Diamagnetism and the Landau bound combined

A particle in the plane has H = Π² + V, where Π = p − A and ħ = 2m = 1. The field curl A is B = 3r/2 + 1, and V = r/2. Enclose its lowest energy E₀ over all angular momenta.

Bounds are rounded outwards (lower ones down, upper ones up). Gaps and percentages come from the rounded numbers as printed.

As [Π₁, Π₂] = iB, Π² − B is a square. By the diamagnetic inequality also Π² ≥ div W − W² for any radial field W, with div W = W′ + W/r. Mixing them in shares θ and 1 − θ gives H ≥ U = V + θB + (1 − θ)(div W − W²).

θ = 1 has U = 2r + 1, and so E₀ ≥ 1.

θ = 0 with W = 1/2 has
  U = r/2 + (1/(2r) − 1/4) = r/2 − 1/4 + 1/(2r)
  r(U − 3/4) = r²/2 − r + 1/2 = (1/2)(r − 1)² ≥ 0
so E₀ ≥ 3/4 = 0.75.

θ = 3/4 with W = 1 has
  U = r/2 + (3/4)(3r/2 + 1) + (1/4)(1/r − 1) = 13r/8 + 1/2 + 1/(4r)
  r(U − 7/4) = 13r²/8 − 5r/4 + 1/4 = (13/8)(r − 5/13)² + 1/104 ≥ 0
so E₀ ≥ 7/4 = 1.75.

Upper bound. Take A azimuthal, of size r²/2 + r/2. Radial states see the potential r⁴/4 + r³/2 + r²/4 + r/2. The state ψ = e^(−a²r²/2) has ⟨rⁿ⁺²⟩/⟨rⁿ⟩ = (n + 2)/(2a²) and ⟨r⟩ = √π/(2a), and kinetic energy a². So ⟨H⟩ = a² + 1/(2a⁴) + 3√π/(8a³) + 1/(4a²) + √π/(4a), which has a minimum near a = 1.20, and a = 5/4 gives E₀ ≤ 25/16 + 128/625 + 24√π/125 + 4/25 + √π/5 < 2.623.

So 1.750 ≤ E₀ ≤ 2.623, a gap of 39% of ⟨Π²⟩ (2.23). Numerically (uncertified) E₀ ≈ 2.6001. On the same scale the lower bounds 1.000, 0.750 and 1.750 miss it by 72%, 83% and 38%, and the upper by 1.0%.